Heat-bath dynamics of an Ising chain with second-neighbour coupling

Each site of an infinite chain has a spin + or −. A configuration's weight has a factor 2 for each pair of equal neighbours, 2/3 for each equal pair at distance 2 and 2 for each + spin. At rate 1 each site is redrawn given all the others. Bound the generator's gap Δ in equilibrium.

All bounds are rounded outwards (lower ones down, upper ones up), and net rates are rounded down. The percentage width comes from the printed bounds, as does the percentage after “at least”, which is rounded down.

Minus the generator is H = Σhᵢ, with projectors hᵢ = 1 − (conditional average over site i). In each context, with a dot for that site, the odds of +:− are
32:9 in ++·++
8:1 in ++·+− −+·++
8:9 in ++·−+ +−·++
2:1 in ++·−− +−·+− −+·−+ −−·++
2:9 in +−·−+
1:2 in +−·−− −−·−+
18:1 in −+·+−
9:2 in −+·−− −−·+−
9:8 in −−·−−

Path coupling gives Δ ≥ κ if a one-site difference between two copies always heals faster, by κ, than it spreads. It spreads to a neighbour at the difference of that neighbour's two flip rates. The worst contexts, one for each net rate:
context | healing rate | spreading rates at offsets −2,−1,1,2 | net
++−−·+−−+ | 1 | 10/51, 54/187, 54/187, 10/51 | 1/33
++−+·−−−− | 1 | 40/369, 1/3, 1/3, 10/51 | 0.0288
+++−·+−−+ | 1 | 10/51, 216/697, 54/187, 10/51 | 0.00917
++−−·−−+− | 1 | 10/51, 1/3, 1/3, 5/33 | −8/561
++−−·−−++ | 1 | 10/51, 1/3, 1/3, 10/51 | −1/17
So it fails.

On 2 free sites (in parentheses) between fixed ones, the slowest blocks of H are
++(++,+−,−+,−−)++: [[306,−153,−153,0], [−544,913,0,−369], [−544,0,913,−369], [0,−328,−328,656]]/697, eigenvalues 0, 481/697, 913/697, 2
++(++,+−,−+,−−)−− (and 1 more with this spectrum): [[4,−3,−1,0], [−6,9,0,−3], [−8,0,14,−6], [0,−6,−3,9]]/9, characteristic polynomial x(x − 2)(27x² − 54x + 25), eigenvalues 0, (9 − √6)/9, (9 + √6)/9, 2
+−(++,+−,−+,−−)−+: [[2,−1,−1,0], [−2,4,0,−2], [−2,0,4,−2], [0,−1,−1,2]]/3, eigenvalues 0, 2/3, 4/3, 2
+−(++,+−,−+,−−)−− (and 1 more with this spectrum): [[289,−102,−187,0], [−459,833,0,−374], [−374,0,638,−264], [0,−187,−297,484]]/561, characteristic polynomial x(x − 2)(187x² − 374x + 169), eigenvalues 0, 0.690, 1.31, 2
−−(++,+−,−+,−−)−−: [[68,−34,−34,0], [−153,241,0,−88], [−153,0,241,−88], [0,−99,−99,198]]/187, eigenvalues 0, 133/187, 241/187, 2

On 3 free sites, the slowest blocks of H are
++(+++,++−,+−+,+−−,−++,−+−,−−+,−−−)++: eigenvalues 0, 0.654, 0.843, 1.49, 1.69, …
++(+++,++−,+−+,+−−,−++,−+−,−−+,−−−)+− (and 1 more with this spectrum): eigenvalues 0, 0.669, 0.873, 1.45, 1.72, …
++(+++,++−,+−+,+−−,−++,−+−,−−+,−−−)−− (and 1 more with this spectrum): [[245/369,−1/3,−1/9,0,−9/41,0,0,0], [−2/3,10/9,0,−1/3,0,−1/9,0,0], [−8/9,0,319/153,−2/3,0,0,−9/17,0], [0,−2/3,−1/3,4/3,0,0,0,−1/3], [−32/41,0,0,0,1753/1353,−2/11,−1/3,0], [0,−8/9,0,0,−9/11,235/99,0,−2/3], [0,0,−8/17,0,−2/3,0,82/51,−8/17], [0,0,0,−2/3,0,−1/3,−9/17,26/17]], eigenvalues 0, 0.681, 0.849, 1.45, 1.70, …

A short certificate, checked exactly, is M = 0.5{h₁,h₂} + 0.5{h₂,h₃} + {h₁,h₃} + ΣᵢΣ_P aᵢ(P) Pᵢ ≥ 0, where h = ΣP, with one projector P for each context:
context | a₁, a₂, a₃ | 1 − Σa
++·++ | 0.13, 0.2, 0.12 | 0.55
++·+− | 0.15, 0.2, 0.1 | 0.55
++·−+ | 0.2, 0.1, 0.15 | 0.55
++·−− | 0.15, 0.15, 0.15 | 0.55
+−·++ | 0.13, 0.12, 0.2 | 0.55
+−·+−, −−·+− | 0.25, 0.05, 0.15 | 0.55
+−·−+ | 0.2, 0, 0.25 | 0.55
+−·−− | 0.25, 0.08, 0.12 | 0.55
−+·++ | 0.07, 0.2, 0.18 | 0.55
−+·+− | 0.1, 0.3, 0.05 | 0.55
−+·−+, −+·−− | 0.15, 0.05, 0.25 | 0.55
−−·++ | 0.15, 0.13, 0.17 | 0.55
−−·−+ | 0.15, 0.1, 0.2 | 0.55
−−·−− | 0.15, 0.12, 0.18 | 0.55
The anticommutators have total weight 1 at each distance up to 2, as in H², and farther terms commute and have products ≥ 0. So the translates of M add up to at most H² − 0.55H, and Δ ≥ 0.55.

The transfer matrix on ++, +−, −+, −− is [[8,3,0,0], [0,0,4,6], [12,2,0,0], [0,0,6,4]]/3. From 81x⁴ − 324x³ + 216x² − 360x − 400 = 0 its top eigenvalue is 3.701, with left vector (1, 0.3168, 0.2587, 0.2675) and right (1, 1.035, 1.267, 1.070). Unrounded, these give P(+++) = 0.371, P(++−) = 0.144, P(+−+) = 0.0745, P(+−−) = 0.0943, P(−++) = 0.144, P(−+−) = 0.0248, P(−−+) = 0.0943, P(−−−) = 0.0531.

Upper bounds. A test function Σₓe^(ikx)uₓ gives Δ ≤ f/S, its Dirichlet form over its variance, per site. Below, [w] is 1 where the string w occurs and 0 elsewhere. For u = spin at k = π/3, f sums probability × rate × |change|² over one direction of each move that contributes: ++(−→+)++ 0.05417 × 32/41 × 4; ++(−→+)+− 0.009341 × 8/9 × 4; ++(−→+)−+ 0.05147 × 8/17 × 4; ++(−→+)−− 0.02898 × 2/3 × 4; −+(−→+)++ 0.009341 × 8/9 × 4; −+(−→+)+− 0.001611 × 18/19 × 4; −+(−→+)−+ 0.008876 × 2/3 × 4; −+(−→+)−− 0.004998 × 9/11 × 4; +−(−→+)++ 0.05147 × 8/17 × 4; +−(−→+)+− 0.008876 × 2/3 × 4; +−(−→+)−+ 0.02174 × 2/11 × 4; +−(−→+)−− 0.01224 × 1/3 × 4; −−(−→+)++ 0.02898 × 2/3 × 4; −−(−→+)+− 0.004998 × 9/11 × 4; −−(−→+)−+ 0.01224 × 1/3 × 4; −−(−→+)−− 0.006892 × 9/17 × 4. S is the Fourier sum of the covariances at all distances, and both come from unrounded values. The best few distinct bounds from each length of string, with k the best multiple of π/2 or π/3 for each u:
u | mean | covariance at distance 0, 1, … | k | S | f | Δ ≤
spin | 0.368 | 0.865, 0.190, −0.0882 | π/3 | 1.257 | 0.7331 | 0.584
[++] | 0.515 | 0.250, 0.106, 0.00210 | π/3 | 0.3992 | 0.2883 | 0.723
[−−] | 0.147 | 0.126, 0.0314, −0.00261 | π/3 | 0.1766 | 0.1544 | 0.875
[+++] | 0.371 | 0.233, 0.130, 0.0549 | 0 | 0.584 | 0.536 | 0.918
[++−] | 0.144 | 0.123, −0.0207, −0.0207 | π/3 | 0.1330 | 0.1323 | 0.995
[++++] | 0.267 | 0.196, 0.121, 0.0673, 0.0285 | 0 | 0.620 | 0.633 | 1.03
Optimizing u on 3, 4, 5, 7, 9 sites (4, 8, 16, 64, 256 parameters, 0.4 s) gives Δ ≤ 0.5827, 0.5819, 0.5819, 0.5818, 0.5818 at k = 17π/48.

Lower bounds. Let εₘ be the least nonzero level of m consecutive terms with the worst fixed boundary. Terms more than 2 apart commute, so their products are ≥ 0, and ‖h‖ ≤ 1. Squaring the block and adding its translates, as Knabe did, then gives Δ ≥ (mεₘ − 2²)/(m − 2). Gosset and Mozgunov's weights j(m + 1 − j) on the terms give (225/196)(ε₈ − 8/15) at m = 8. More flexibly, a semidefinite program makes Σᵢⱼhᵢhⱼ/(m − |i − j|) − γΣhᵢ/m + Y⊗1 − 1⊗Y ≥ 0 on the block, where Y acts on the excited states of m − 1 terms, within each class of strings that they connect. Over all translates Y cancels and only distant products are missing, so H² ≥ γH and Δ ≥ γ.
m | largest matrix | εₘ ≥ | that boundary | Knabe | Gosset–Mozgunov | unknowns in Y | γ | seconds
3 | 8 | 0.6541 | ++…++ | none | none | 96 | 0.567 | 0.05
4 | 16 | 0.6573 | ++…+− | none | none | 448 | 0.5798 | 0.1
5 | 32 | 0.6273 | ++…++ | none | none | 1920 | 0.5807 | 1
6 | 64 | 0.6158 | ++…++ | none | none | – | not run | 0.03
7 | 128 | 0.6183 | ++…+− | 0.0656 | none | – | not run | 0.09
8 | 256 | 0.6069 | ++…++ | 0.142 | 0.0844 | – | not run | 0.4

What mattered at m = 5. Each version of that inequality is limited by a worst block state (uncertified), whose products at distance 0, 1, … add up to about the best γ, in units of its energy. With Y = 0 it has 17, 33, ≈0, 33, 17% of its energy on successive terms, whereas Y forces equal shares.
version | % of its energy in the leading contexts | products by distance | γ
Y = 0 | ++·++: 34, ++·−+: 16, +−·++: 16, ++·−−: 9, the rest: 25 | 1.000, −0.335, −0.173, 0.001, ≈0 | 0.492
no products beyond distance 2 | ++·++: 23, ++·−+: 13, +−·++: 13, ++·−−: 10, the rest: 41 | 1.000, −0.260, −0.166 | 0.5738
full | ++·++: 22, ++·−+: 13, +−·++: 13, ++·−−: 10, the rest: 42 | 1.000, −0.255, −0.166, 0.002, 0.0001 | 0.5807

So 0.5807 ≤ Δ ≤ 0.5818, a width of 0.19% of the upper bound. The level ε₈ exceeds Δ by at least 4.3%.